Ground-state bootstrap of a soft mode with two components

On the whole of ℝ², with ħ = 1, H = ½(p_x² + p_y²) + V and
  V = −(x² + y²) + 0.1(x² + y²)² − 0.5x²y² + 0.1(x² + y²)³.
Bound the ground energy E₀ on both sides.

Bounds, including derived ones, are rounded outwards (lower ones down, upper ones up). Widths and growth factors come from the printed numbers, and keep two significant digits.

Expanded, V = 0.1x⁶ + 0.3x⁴y² + 0.3x²y⁴ + 0.1y⁶ + 0.1x⁴ − 0.3x²y² + 0.1y⁴ − x² − y². The ground state is invariant under y → −y, x → −x and (x, y) → (y, x). The partial derivatives of V are
  V_x = 0.6x⁵ + 1.2x³y² + 0.6xy⁴ + 0.4x³ − 0.6xy² − 2x
  V_y = 0.6x⁴y + 1.2x²y³ + 0.6y⁵ − 0.6x²y + 0.4y³ − 2y
Stationarity, ⟨[H, O]⟩ = 0, gives
  O = xp_x: ⟨p_x²⟩ = 0.6⟨x⁶⟩ + 1.2⟨x⁴y²⟩ + 0.6⟨x²y⁴⟩ + 0.4⟨x⁴⟩ − 0.6⟨x²y²⟩ − 2⟨x²⟩
So E₀ = ⟨ε⟩, with ε = 0.4x⁶ + 1.2x⁴y² + 1.2x²y⁴ + 0.4y⁶ + 0.3x⁴ − 0.9x²y² + 0.3y⁴ − 2x² − 2y².

Every state has ⟨O†O⟩ ≥ 0, and the ground state also has ⟨O†[H, O]⟩ ≥ 0, as O cannot lower its energy. For O = ∂_x + W, with a polynomial W, these are ⟨P⟩ ≥ 0 and ⟨N⟩ ≥ 0, where
  P = xV_x + W² − W_x, N = ½V_xx − 2WV_x + 0.5|∇W|², and likewise in the other variables.

From below:
  O = ∂_x − 0.01x + 0.44x³ + 0.29xy²: P₁ = 0.7936x⁶ + 1.4552x⁴y² + 0.6841x²y⁴ + 0.3912x⁴ − 0.6058x²y² − 3.3199x² − 0.29y² + 0.01
  O = ∂_y − 0.01y + 0.29x²y + 0.44y³: P₂ = 0.6841x⁴y² + 1.4552x²y⁴ + 0.7936y⁶ − 0.6058x²y² + 0.3912y⁴ − 0.29x² − 3.3199y² + 0.01
  ε − 0.5P₁ − 0.5P₂ = 0.0032x⁶ + 0.13035x⁴y² + 0.13035x²y⁴ + 0.0032y⁶ + 0.1044x⁴ − 0.2942x²y² + 0.1044y⁴ − 0.19505x² − 0.19505y² − 0.01
This equals −0.25 + Σ vᵀGv, where the positive pivots of G's Gaussian elimination show that it is a sum of squares:
  v = (y², x², 1), G = [0.11402, 0.0609, −0.141875; 0.0609, 0.11402, −0.141875; −0.141875, −0.141875, 0.24], pivots ≈ 0.11, 0.081, 0.0099
  v = (xy², x³, x), G = [0.12501, 0.002675, −0.104; 0.002675, 0.0032, −0.00481; −0.104, −0.00481, 0.0887], pivots ≈ 0.13, 0.0031, 5.3×10⁻⁵
  v = (y³, x²y, y), G = [0.0032, 0.00267, −0.00481; 0.00267, 0.125, −0.104; −0.00481, −0.104, 0.0887], pivots ≈ 0.0032, 0.12, 4.0×10⁻⁵
Hence E₀ ≥ −0.25.

From above:
  O = ∂_x + 2.2x: N₃ = −2.64x⁶ − 5.28x⁴y² − 2.64x²y⁴ − 0.26x⁴ + 4.44x²y² + 0.3y⁴ + 9.4x² − 0.3y² + 1.42
  O = ∂_y + 2.2y: N₄ = −2.64x⁴y² − 5.28x²y⁴ − 2.64y⁶ + 0.3x⁴ + 4.44x²y² − 0.26y⁴ − 0.3x² + 9.4y² + 1.42
  −ε − 0.18N₃ − 0.18N₄ = 0.0752x⁶ + 0.2256x⁴y² + 0.2256x²y⁴ + 0.0752y⁶ − 0.3072x⁴ − 0.6984x²y² − 0.3072y⁴ + 0.362x² + 0.362y² − 0.5112
This equals −0.5112 + Σ vᵀGv:
  v = (xy², x³, x), G = [0.0974, 0.06405, −0.1742; 0.06405, 0.0752, −0.1536; −0.1742, −0.1536, 0.362], pivots ≈ 0.097, 0.033, 0.0044
  v = (y³, x²y, y), G = [0.0752, 0.0641, −0.1536; 0.0641, 0.0975, −0.175; −0.1536, −0.175, 0.362], pivots ≈ 0.075, 0.043, 0.0029
Hence E₀ ≤ 0.5112.

From below:
  O = ∂_x − 0.1x + 0.5x³ + 0.3xy²: P₅ = 0.85x⁶ + 1.5x⁴y² + 0.69x²y⁴ + 0.3x⁴ − 0.66x²y² − 3.49x² − 0.3y² + 0.1
  O = ∂_x + 0.2x + 0.6x³ − 0.4xy²: N₆ = −0.72x⁸ − 0.96x⁶y² + 0.24x⁴y⁴ + 0.48x²y⁶ − 0.72x⁶ + 0.56x⁴y² − 0.72x²y⁴ + 5.36x⁴ + 0.04x²y² + 0.38y⁴ + 1.76x² − 0.38y² − 0.98
  O = ∂_y − 0.1y + 0.3x²y + 0.5y³: P₇ = 0.69x⁴y² + 1.5x²y⁴ + 0.85y⁶ − 0.66x²y² + 0.3y⁴ − 0.3x² − 3.49y² + 0.1
  O = ∂_y + 0.2y − 0.4x²y + 0.6y³: N₈ = 0.48x⁶y² + 0.24x⁴y⁴ − 0.96x²y⁶ − 0.72y⁸ − 0.72x⁴y² + 0.56x²y⁴ − 0.72y⁶ + 0.38x⁴ + 0.04x²y² + 5.36y⁴ − 0.38x² + 1.76y² − 0.98
  ε − 0.53P₅ − 0.008N₆ − 0.53P₇ − 0.008N₈ = 0.00576x⁸ + 0.00384x⁶y² − 0.00384x⁴y⁴ + 0.00384x²y⁶ + 0.00576y⁸ − 0.04474x⁶ + 0.04058x⁴y² + 0.04058x²y⁴ − 0.04474y⁶ + 0.09508x⁴ − 0.20104x²y² + 0.09508y⁴ − 0.00234x² − 0.00234y² − 0.09032
This equals −0.101 + Σ vᵀGv:
  v = (x²y² + y⁴, x⁴ − y⁴, y², x², 1), G = [0.00384, 0.00192, −0.00569, −0.00569, 0.00391; 0.00192, 0.00576, 0.01668, −0.02237, 0.00195; −0.00569, 0.01668, 0.09116, −0.07103, −0.00872; −0.00569, −0.02237, −0.07103, 0.09118, −0.00872; 0.00391, 0.00195, −0.00872, −0.00872, 0.01068], pivots ≈ 0.0038, 0.0048, 0.0033, 0.0033, 0.0015
  v = (xy², x), G = [0.0186, −0.0167; −0.0167, 0.0151], pivots ≈ 0.019, 1.1×10⁻⁴
  v = (x²y, y), G = [0.0186, −0.0167; −0.0167, 0.0151], pivots ≈ 0.019, 1.1×10⁻⁴
Hence E₀ ≥ −0.101.

Give weight 1 to x and y and weight 3 to each momentum. Both conditions, for all O up to a total weight, and stationarity, for products of two such O, form a semidefinite program in the moments. Its least and greatest ⟨H⟩ bound E₀, and its duals are checked exactly. The width between the bounds is relative to the zero-point energy, E₀ − min V ≈ 1.26.

constraints | free moments | lower | upper | width | seconds
⟨V⟩ with position moments only | 5 | −1.3045 | none | — | 0.02
weight 3, without ⟨O†[H, O]⟩ ≥ 0 | 5 | −0.23 | none | — | 0.02
weight 3 (12 operators) | 7 | −0.23 | 0.49 | 0.57 | 0.05
weight 4 (21 operators) | 12 | −0.060 | 0.07 | 0.10 | 0.07
weight 5 (33 operators) | 18 | −0.0490 | 0.002 | 0.040 | 0.09
weight 6 (51 operators) | 24 | −0.047677 | −0.04661 | 8.5×10⁻⁴ | 0.2
weight 7 (75 operators) | 33 | −0.04760639 | −0.04760559 | 6.3×10⁻⁷ | 0.3
weight 8 (105 operators) | 42 | −0.04760619 | −0.04760618 | 7.9×10⁻⁹ | 0.7

Trial states give E₀ ≤ −0.018 (Hartree product) and E₀ ≤ −0.04760617 (44 oscillator states a variable). The bootstrap's upper bound passes the first at weight 6.

With constraints left out at weight 6, each bound's distance from the opposite end of the best interval, [−0.04760619, −0.04760618], grows by the factor in brackets:

restriction | lower | upper
momenta appear in no product | −0.060 (×180) | 0.47 (×520)
no O above weight 3 mixes variables | −0.0526 (×71) | 0.13 (×180)
⟨O†O⟩ only without momenta | −0.48 (×6100) | 0.15 (×200)
⟨O†[H, O]⟩ ≥ 0 only to weight 5, stationarity kept | −0.047684 (×1.1) | −0.0439 (×3.7)
⟨O†O⟩ only to weight 5 | −0.04840 (×11) | −0.021 (×27)

The same constraints bound other means. The further columns are uncertified.

mean of | certified at weight 6 | a loose optimum at weight 3, without ⟨O†[H, O]⟩ ≥ 0 | Hartree product state
x² | [0.5960, 0.5985] | 0.8259 | 0.57
x²y² | [0.2987, 0.3004] | 0.68 | 0.33
x⁴ | [0.8152, 0.8175] | 0.6822 | 0.75
p_x² | [0.5422, 0.5445] | 0.67 | 0.55

The loose optimum has ⟨x⁴⟩/⟨x²⟩² = 1.00, as if |x| took a single value, while the true ratio is in [2.275, 2.302]. O = x − 0.1x³ − 0.06xy² has zero mean, ⟨O[H, O]⟩ ≤ 0.3312 and ⟨O²⟩ ≥ 0.4183, so E₁ − E₀ ≤ 0.792 (diagonalization gives 0.784). The harmonic approximation min V + ½Σω, with min V ≈ −1.304 and ω ≈ 1.38, 2.90, gives 0.836, which is provably too high.